Sum-rule bounds on the π polarizability of 3-fluoroaniline

3-Fluoroaniline, C₆H₆FN, is the planar ring C(NH₂)–CH–C(F)–CH–CH–CH, numbered 1 to 6 in that order, with N7 on C1 and F8 on C3. The ring atoms lie on a circle in the yz plane, with z pointing from its centre to C1 and numbers increasing from +z towards +y, and outside bonds are radial (120° angles within substituents). It has C1–C2 = 1.41, C2–C3 = 1.39, C3–C4 = 1.39, C4–C5 = 1.40, C5–C6 = 1.39, C6–C1 = 1.41, C1–N7 = 1.38, C3–F8 = 1.34, N–H = 1.01 and C–H = 1.09 Å. Ĥ is the Coulomb Hamiltonian of 10 π electrons (48 more are frozen) in 8 orbitals: π₁² π₂² π₃² π₄² π₅² of Hartree–Fock (RHF) in cc-pVDZ, and the 3 virtual π combinations closest to the STO-3G space. Its rounded integrals define a finite-basis problem, not the continuum one. Energies are in Eh, with totals counted from E(RHF) = −384.611 Eh. The Fock levels are π₁ −0.686 (85% on F8), π₂ −0.536 (31% on N7), π₃ −0.445 (39% on N7), π₄ −0.339 (32% on C2), π₅ −0.291 (30% on C4), π₆ 0.236 (30% on C5), π₇ 0.252 (36% on C1) and π₈ 0.466 (19% on C1). Percentages are uncertified weights of orbitals on atoms and, below, of vectors in excitations i → a of the RHF determinant (only the largest are listed).

ψ is the lowest of 1176 ¹A′ states (in Cs). An excited state n, at ω above it, has strength s = |⟨n|Z|ψ⟩|², where Z sums the electrons' coordinates. Bound α_zz = 2Σs/ω, and likewise α_yy, in atomic units, from the sums m_k = Σsωᵏ, which are expectation values in ψ, and a sharp floor under ω. Bounds are rounded outwards. Widths are taken from the printed bounds; other table entries, intermediate steps and diagnostics use unrounded values.

Z takes ψ into 1175 excited ¹A′ states, as 51% π₅ → π₇ and 33% π₄ → π₆. The lowest (49% π₅ → π₆) has ω ≥ Δ = 0.238. Both ψ and Δ come from an untimed diagonalization, and are then verified. The sums are m₀ = 5.98896, m₁ = 2.40341, m₂ = 1.00121 and m₃ = 0.445858. Putting every ω at Δ gives Unsöld's α_zz ≤ 2m₀/Δ = 11.978/0.238 ≈ 50.4. The mean is a₁ = m₁/m₀ = 0.40131, so by convexity α_zz ≥ 11.978/0.40131 ≈ 29.8. With the variance b₁² = m₂/m₀ − a₁² ≈ 0.00613, the worst case is a 2×2 matrix with elements a₁, b₁ and a* that has one level at Δ. That needs a* = 0.238 + 0.00613/(0.40131 − 0.238) ≈ 0.2755, so α_zz ≤ 11.978/(0.40131 − 0.00613/0.2755) ≈ 31.6. From m₃ the true element is a₂ ≈ 0.7992, and 11.978/(0.40131 − 0.00613/0.7992) ≈ 30.42 is a lower bound again. In general the sums through m_2k fix k Lanczos steps, and α_zz = 2m₀/(a₁ − b₁²/(a₂ − b₂²/…)). As the derivatives of 1/ω alternate in sign, this is too low when cut off after a_k (Gauss), and too high when closed by the a* that puts a pole at Δ (Radau):
k | a_k | b_k | a* | α_zz ≥ | ≤ | width/middle
1 | 0.4013 | 0.07829 | 0.2755 | 29.8 | 31.6 | 5.9%
2 | 0.7992 | 0.2959 | 0.4052 | 30.42 | 30.65 | 0.75%
3 | 1.004 | 0.4793 | 0.6215 | 30.501 | 30.553 | 0.17%
4 | 1.228 | 0.5369 | 0.7133 | 30.520 | 30.535 | 0.049%
5 | 1.598 | 0.6441 | 0.7071 | 30.5251 | 30.5289 | 0.012%

The 5 steps take 8 ms. At k = 2, Gauss puts the rounded strengths 5.781 at 0.386 and 0.208 at 0.814, and Radau 0.316 at 0.238, 5.585 at 0.402 and 0.089 at 0.966. The uncertified spectrum's main lines are 1.49 at 0.341 (72% π₅ → π₇), 0.331 at 0.377 (23% π₅ → π₈) and 3.65 at 0.404 (67% π₄ → π₆). Radau's pole at Δ gives 8.7% of its bound, but the real level only 0.16% of α_zz. The upper side has 56% of the unrounded slack. The oscillator strengths sum to 2m₁ = 4.81, against 10 active electrons.

Y takes ψ into 1175 excited ¹A′ states, as 39% π₅ → π₆, 39% π₄ → π₇ and 8.8% π₃ → π₆. The lowest (49% π₅ → π₆) has ω ≥ Δ = 0.238. Here m₀ = 4.641, so α_yy ≤ 9.283/0.238 ≈ 39.1, and then:
k | a_k | b_k | a* | α_yy ≥ | ≤ | width/middle
1 | 0.4313 | 0.08626 | 0.2765 | 21.5 | 23.0 | 6.7%
2 | 0.7696 | 0.3024 | 0.4235 | 22.01 | 22.22 | 0.95%
3 | 0.8509 | 0.5097 | 0.8458 | 22.101 | 22.161 | 0.27%

By each table's last row, the difference α_zz − α_yy lies in [8.3641, 8.4279], and its sign is settled at k = 1. At a frequency ν < 0.238, 2/ω becomes 1/(ω − ν) + 1/(ω + ν). At k = 5, the ν² coefficient of α_zz lies in [206.67, 207.39], and α_zz(ν) in:
ν | k = 1 | k = 2 | k = 5
0.071 | [30.8, 33.2] | [31.47, 31.81] | [31.6053, 31.6137]
0.14 | [33.9, 39.1] | [34.96, 35.91] | [35.227, 35.275]
0.21 | [41.1, 71.3] | [43.0, 50.5] | [43.81, 44.63]